Sharing out the kinetic energy in H₆⁵⁺ as a piece of the square lattice

Nuclei 1–6, each of charge 1, are fixed in the xy plane at (0,1), (1,0), (1,1), (2,0), (2,1) and (3,1), in units of 0.6. An electron in ℝ³, at distances r₁, …, r₆ from them, has H = −½Δ − 1/r₁ − … − 1/r₆ in atomic units. How well do fragments of fewer than 6 nuclei bound its ground energy E from below?

Bounds are rounded outwards (lower ones down, upper ones up). Gaps, and the percentages of them closed, come from the printed bounds.

The point group C₂v makes the sites within {1,6}, {2,4} and {3,5} equivalent. The distances are
site | to 1 | to 2 | to 3 | to 4 | to 5 | to 6
1 | 0 | 0.849 | 0.6 | 1.34 | 1.2 | 1.8
2 | 0.849 | 0 | 0.6 | 0.6 | 0.849 | 1.34
3 | 0.6 | 0.6 | 0 | 0.849 | 0.6 | 1.2

If H is an average of Hamiltonians with charges on fewer sites, E is at least the average of their ground energies, since H's ground state is a trial state for each of these fragments. If each fragment's weight is shared among its images under C₂v, it's enough to match the total charges 2 on {1,6}, 2 on {2,4} and 2 on {3,5}. Single atoms do best with charge 6 each and the weights 1/3, 1/3 and 1/3, which gives E ≥ −18. For more sites, a search with linear programs picks weights, and charges in steps of 0.5. Beyond pairs it skips some sets of sites, favouring the most spread out. Pairs are certified in spheroidal coordinates, larger fragments by Birman–Schwinger.

With nearest-neighbour pairs:
−½Δ − 3/r₁ − 3/r₃ (sites 0.6 apart) ≥ −10.403, weight 2/3
−½Δ − 3/r₂ − 3/r₄ (sites 0.6 apart) ≥ −10.403, weight 1/3
The charges add up: (2/3)(3) = 2 on {1,6}; (1/3)(6) = 2 on {2,4}; (2/3)(3) = 2 on {3,5}. So E ≥ −(2/3)(10.403) − (1/3)(10.403) ≥ −10.403.

With all pairs:
−½Δ − 3/r₁ − 3/r₄ (sites 1.34 apart) ≥ −7.145, weight 1/3
−½Δ − 3/r₁ − 3/r₅ (sites 1.2 apart) ≥ −7.520, weight 1/3
−½Δ − 3/r₂ − 3/r₅ (sites 0.849 apart) ≥ −8.868, weight 1/3
The charges add up: (1/3)(3) + (1/3)(3) = 2 on {1,6}; (1/3)(3) + (1/3)(3) = 2 on {2,4}; (1/3)(3) + (1/3)(3) = 2 on {3,5}. So E ≥ −(1/3)(7.145) − (1/3)(7.520) − (1/3)(8.868) ≥ −7.845.

With triples:
−½Δ − 1.5/r₁ − 2/r₂ − 2.5/r₅ (sites 0.849, 1.2, 0.849 apart) ≥ −7.341, weight 1/2
−½Δ − 2.5/r₁ − 2/r₄ − 1.5/r₅ (sites 1.34, 1.2, 0.6 apart) ≥ −6.688, weight 1/2
The charges add up: (1/2)(1.5) + (1/2)(2.5) = 2 on {1,6}; (1/2)(2) + (1/2)(2) = 2 on {2,4}; (1/2)(2.5) + (1/2)(1.5) = 2 on {3,5}. So E ≥ −(1/2)(7.341) − (1/2)(6.688) ≥ −7.015.

With quadruples:
−½Δ − 2/r₁ − 1/r₂ − 1/r₄ − 2/r₅ (sites 0.849, 1.34, 1.2, 0.6, 0.849, 0.6 apart) ≥ −6.813, weight 1
Its images average to H, so E ≥ −6.813.

All 6 nuclei together, with 12 Sturmian shells each, give −6.6562 ≤ E ≤ −6.6532 in 1.8 s. Gaps are measured from −6.6532.
fragments | site sets tried | lower | gap/(−E) | previous gap closed | added time
atoms | 3 | −18 | 171% | – | –
nearest-neighbour pairs | 4 | −10.403 | 56% | 67% | 50 ms
all pairs | 9 | −7.845 | 18% | 68% | 0.2 s
triples | 8 | −7.015 | 5.4% | 70% | 8.7 s
quadruples | 8 | −6.813 | 2.4% | 56% | 18 s

By weight, the chosen pairs are 1.13 apart, against 0.925 over all 15 pairs. Searching again without one pair and its equivalents takes −7.845 to −8.193 for {2,5}, −8.024 for {1,4} and −8.024 for {1,5}. The pair bound lets each fragment choose its own state, with these uncertified moments:
state | ⟨−½Δ⟩ | ⟨1/r⟩ at 1,6 | ⟨1/r⟩ at 2,4 | ⟨1/r⟩ at 3,5
{1,4}, charges 3, 3 | 3.94 | 1.85 | 1.85 | –
{1,5}, charges 3, 3 | 4.01 | 1.92 | – | 1.92
{2,5}, charges 3, 3 | 4.65 | – | 2.25 | 2.25
all 6 | 2.4 | 1.11 | 1.65 | 1.79
On average they pay 4.20 of kinetic energy for 12.0 of attraction, where the real state pays 2.4 for 9.1.